How strongly is ⁴⁰Ca⁺–⁴He bound?

Let ρ = r/(4.3 Å) > 0 be the scaled separation in ⁴⁰Ca⁺–⁴He, and u = 1/ρ. At rotational quantum number J, in cm⁻¹,

H = −B d²/dρ² + BJ(J + 1)u² + V, B = 0.2506, V = −75.1u⁴ + 249.8u⁶ − 690.1u⁸ + 785.6u¹⁰ − 366.8u¹² + 62.3u¹⁴.

B belongs to the reduced mass 3.638 daltons. V was fitted to counterpoise-corrected CCSD(T) energies in a diffuse triple-zeta basis from 3.5 to 6.3 Å (rms error 0.1% of the depth), so its coefficients are not the true long-range constants. The rounded numbers define H, whose continuum starts at 0.

Bound the lowest energy E at J = 0, and find the highest J at which H has a negative eigenvalue. All claims are about this model, not about experiment.

Bounds, including the tabulated min U and any figure marked "at least" or "at most", are rounded outwards (lower ones down, upper ones up). The percentages below come from the printed numbers.

V is lowest at u = 0.9973 (r = 4.312 Å), so E ≥ −34.31. The harmonic quantum there is 27.59. For any W(u), H = B(−d/dρ + W)(d/dρ + W) + U at J = 0, with U = V − 0.2506(W² + u² dW/du), so E ≥ min U. The wall 62.3u¹⁴ keeps U bounded below only if W has degree at most 7, with a top coefficient of at most 15.8 in size. With a constant and one power, the bounds and their slack (the distance to the best upper bound below, −22.1759) are:

W | min U | slack/zero-point energy (12.1)
11 − 12u | −31.6 | 78%
10.7 − 12u² | −28.8 | 55%
10.2 − 12u³ | −26.2 | 33%
9.7 − 12u⁴ | −23.7 | 13%
7 − 8.27u⁵ | −25.3 | 26%
4.6 − 5.49u⁶ | −27.2 | 42%
3 − 3.6u⁷ | −28.9 | 56%

The best of these has U ≈ −23.579 − 16.760u⁴ + 12.029u⁵ + 249.800u⁶ − 726.186u⁸ + 785.600u¹⁰ − 366.800u¹² + 62.300u¹⁴, with minima −23.59 at u = 0.21, −23.68 at u = 0.98 and −10.04 at u = 1.37. Each row below adds the power for which the search found the highest bound (the time is for its last solution alone):

added | W | min U | slack | time
u | 9.144 + 1.44u − 12.63u⁴ | −23.4 | 10% | 300 ms
u⁷ | −1.8588 + 20.5827u − 24.5654u⁴ + 3.24u⁷ | −22.215 | 0.32% | 300 ms
u³ | 9.4101 − 6.185u + 41.6086u³ − 52.7721u⁴ + 5.3425u⁷ | −22.194 | 0.15% | 200 ms
u² | 9.3112 + 3.3931u − 34.5906u² + 85.7255u³ − 72.8619u⁴ + 6.4307u⁷ | −22.192 | 0.13% | 200 ms
u⁵ | −9.3662 + 157.89545u − 526.6208u² + 867.691u³ − 716.02398u⁴ + 232.75773u⁵ − 8.9295u⁷ | −22.1848 | 0.074% | 200 ms
u⁶ | −9.4067 + 155.59172u − 508.1976u² + 811.3197u³ − 627.30216u⁴ + 155.9982u⁵ + 34.8304u⁶ − 15.4299u⁷ | −22.1844 | 0.070% | 300 ms

From above, ρ^50 exp(−46.7ρ) has ⟨uⁿ⟩ = 93.4ⁿ(100 − n)!/100!. Its kinetic energy is 5.521 and ⟨V⟩ = −60.729 + 193.217 − 532.658 + 631.833 − 321.286 + 62.179, so E ≤ −21.92. With the same exponential, Ritz's method gives −22.161 with ρ^49 to ρ^52, −22.1757 with ρ^47 to ρ^56 and −22.1759 with ρ^40 to ρ^69. The dissociation energy of ⁴⁰Ca⁺–⁴He thus lies in [22.1759, 22.1844] cm⁻¹, at least 64.6% of the well's depth. The harmonic level, min V plus half the quantum or −20.515, is too high by at least 1.6.

Rotation unbinds the pair once 0.2506J(J + 1) + U/u² ≥ 0 everywhere. With W = 0, V/u² ≥ −36.45, which rules out J ≥ 12. With W = 9.6563u + 6.9771u² − 78.3455u³ + 217.3658u⁴ − 268.2008u⁵ + 123.4211u⁶ − 15.7006u⁷,

U/u² ≈ −25.787 − 37.264u + 350.773u² − 995.913u³ − 414.421u⁴ + 8690.227u⁵ − 23389.864u⁶ + 34120.049u⁷ − 31302.944u⁸ + 18301.023u⁹ − 6294.641u¹⁰ + 971.218u¹¹ + 0.525u¹² ≥ −27.028,

and 0.2506·10·11 = 27.566 rules out J ≥ 10. At J = 9, 60 powers of ρ give an energy of at most −3.39. So the last bound rotational level of ⁴⁰Ca⁺–⁴He has J = 9.

Gaps and ratios use the printed bounds unless stated. Intermediate decimals and uncertified values are each rounded from full precision, but the harmonic level uses the printed min V and quantum. The final lower bound is that of the W with 8 adjustable terms.